Two qubits with antisymmetric exchange, and one mode with tilted coupling

With Pauli matrices X, Y, Z and an untruncated oscillator a, in units of a's quantum,
H = 1.5Z₁ + 3Z₂ + 0.25(X₁Z₂ − Z₁X₂) + a†a + (X₁ + 0.5(Z₁ + X₂) + 0.25Z₂)(a + a†).
Bound the ground energy E from below, by sums of squares and by constraints on the ground state's moments.

Bounds are rounded outwards (lower ones down, upper ones up). Gaps and percentages come from the printed numbers, unless stated otherwise.

H is real. A Ritz state with up to 16 quanta gives E ≤ −5.98616770, which is S ≈ 1.46 below the uncoupled level at −4.531. Dropping the square A†A with A = X₁ + 0.5(Z₁ + X₂) + 0.25Z₂ + a leaves −1.5625 + 1.5Z₁ + 3Z₂ − X₁X₂ − 0.25(X₁Z₂ + Z₁Z₂) − 0.75Z₁X₂, so E ≥ −6.5213, a gap of 0.37 S.

Any other squares A†A may be dropped too, if what remains acts on the qubits alone. Letting A combine a, a† and qubit operators of the same symmetry gives −6.0114, closing 95% of that gap. Further terms in A, the best pair first, with the runners-up in brackets:
X₁a and X₁a†: −5.9904, 99% closed (in their place, the pair with X₁Z₂a would reach about −5.9931 and that with X₂a −6.0016).
iY₁a and iY₁a†: −5.98633, 99.97% closed (in their place, the pair with Z₁a would reach about −5.98633 and that with iY₁Z₂a −5.98732).

Pruned and rounded, such a certificate is H = R + Σ Qᵢⱼvᵢ†vⱼ, with Q positive semidefinite and given by its lower triangle:
v = (X₁, Z₁, X₂, iY₂, Z₂, iY₁Z₂, iZ₁Y₂, a, a†),
Q = [1.158; 0.314, 0.486; 0.719, −0.019, 0.565; −0.891, 0.179, −0.78, 1.132; 0.217, 0.167, 0.077, −0.053, 0.072; 0.68, −0.136, 0.596, −0.862, 0.041, 0.661; −0.455, 0.091, −0.398, 0.576, −0.027, −0.44, 0.296; 0.836, 0.587, 0.327, −0.265, 0.255, 0.202, −0.135, 0.931; 0.164, −0.087, 0.173, −0.265, −0.005, 0.202, −0.135, 0, 0.069].
Expanding reproduces H's terms with oscillators, here up to adjoints:
X₁a: 0.836 + 0.164 = 1
Z₁a: 0.587 − 0.087 = 0.5
X₂a: 0.327 + 0.173 = 0.5
Z₂a: 0.255 − 0.005 = 0.25
a†a: 0.931 + 0.069 = 1
iY₂a: 0.265 − 0.265 = 0
iY₁Z₂a: −0.202 + 0.202 = 0
iZ₁Y₂a: 0.135 − 0.135 = 0
What remains is R = −4.439 + 0.348Z₁ + 0.106X₂ + 1.44Z₂ − 0.558X₁X₂ + 0.088X₁Z₂ − 0.282Y₁Y₂ − 0.158Z₁X₂ + 0.23Z₁Z₂, whose lowest eigenvalue gives E ≥ −6.048. This short version closes 88% of the first gap.

Allowing every A that is linear in the oscillator is the same as minimizing ⟨H⟩ over moments of degree 2 with all ⟨A†A⟩ ≥ 0, and gives −5.9861702. An eigenstate also has ⟨[H, O]⟩ = 0, which that optimum violates. Of the most violated cases, these four gain most, with shares from unrounded bounds:
[H, Z₁a] = −0.5 − iY₁ − 0.5Z₁X₂ − 0.25Z₁Z₂ − Z₁a − 0.5iY₁Z₂a − 2i(Y₁a² + Y₁a†a) has the mean −5.7e-4. Imposed alone, it closes 2.9% of what is left.
[H, Z₁X₂a] = −0.5(Z₁ + X₂) − iY₁X₂ + 0.25iZ₁Y₂ − Z₁X₂a + 6iZ₁Y₂a − 2i(Y₁X₂a² + Y₁X₂a†a) + 0.5i(Z₁Y₂a² + Z₁Y₂a†a) has the mean 5.6e-4. Imposed alone, it closes 1.2% of what is left.
[H, X₁a] = −1 + 0.5iY₁ − 0.5X₁X₂ − 0.25X₁Z₂ − X₁a + 3iY₁a − 0.5iY₁X₂a + i(Y₁a² + Y₁a†a) has the mean 3.0e-4. Imposed alone, it closes under 1% of what is left.
[H, X₁X₂a] = −0.5X₁ − X₂ + 0.25iX₁Y₂ + 0.5iY₁X₂ − 0.5i(Y₁a − Y₂a) − X₁X₂a + 6iX₁Y₂a + 3iY₁X₂a + 0.5i(X₁Y₂a² + X₁Y₂a†a) + i(Y₁X₂a² + Y₁X₂a†a) has the mean −2.6e-4. Imposed alone, it closes under 1% of what is left.
A ground state has ⟨O†[H, O]⟩ ≥ 0 as well, since O cannot lower its energy. One case limits the fourth moment:
O = a²: ⟨2X₁a†²a + Z₁a†²a + X₂a†²a + 0.5Z₂a†²a + 2a†²a²⟩ ≤ 0.

In the table O runs over the products whose commutator fits the degree, and ⟨Oᵢ†[H, Oⱼ]⟩ is a positive matrix. A row keeps the bound from a subset of its constraints if that came out higher.
constraints | moments | lower bound | gap/S | time
degree 2: squares | 51 | −5.9861702 | 1.7e-6 | 20 ms
and [H, O] | 51 | −5.98616793 | 1.6e-7 | 20 ms
and O†[H, O] | 51 | −5.98616793 | 1.6e-7 | 50 ms
degree 4: squares alone | 125 | −5.9861702 | 1.7e-6 | 40 ms
and O†[H, O] for O = a² | 125 | −5.9861688 | 7.5e-7 | 50 ms
and [H, O] | 125 | −5.98616782 | 8.2e-8 | 60 ms
and O†[H, O] | 125 | −5.98616782* | 8.2e-8 | 0.2 s
*Proved, but the solver was too inaccurate to tell whether these constraints give more.
Squares of degree 4 alone gain nothing, as their quartic terms cannot cancel. The solver's residuals are bounded with the ground state's ‖aᵏψ‖ ≤ 2.25ᵏ, which follows from taking those powers for O. Maximizing ⟨H⟩ under the last row's constraints gives E ≤ −5.986156 with no trial state.

With ⟨H⟩ held below the Ritz bound, the sixth row encloses these moments of the equal mixture of ground states:
moment | first row's optimum (uncertified) | proved
⟨Z₁⟩ | −0.767 | [−0.7670, −0.7669]
⟨Z₂⟩ | −0.910 | [−0.9096, −0.9095]
⟨X₁Z₂⟩ | 0.571 | [0.5707, 0.5708]
⟨Z₁X₂⟩ | 0.311 | [0.3106, 0.3107]
⟨X₁a⟩ | −0.959 | [−0.9588, −0.9587]
⟨Z₁a⟩ | −1.070 | [−1.0704, −1.0703]
⟨X₂a⟩ | −0.628 | [−0.6281, −0.6280]
⟨Z₂a⟩ | −1.294 | [−1.2946, −1.2944]
⟨a²⟩ | 2.132 | [2.1315, 2.1316]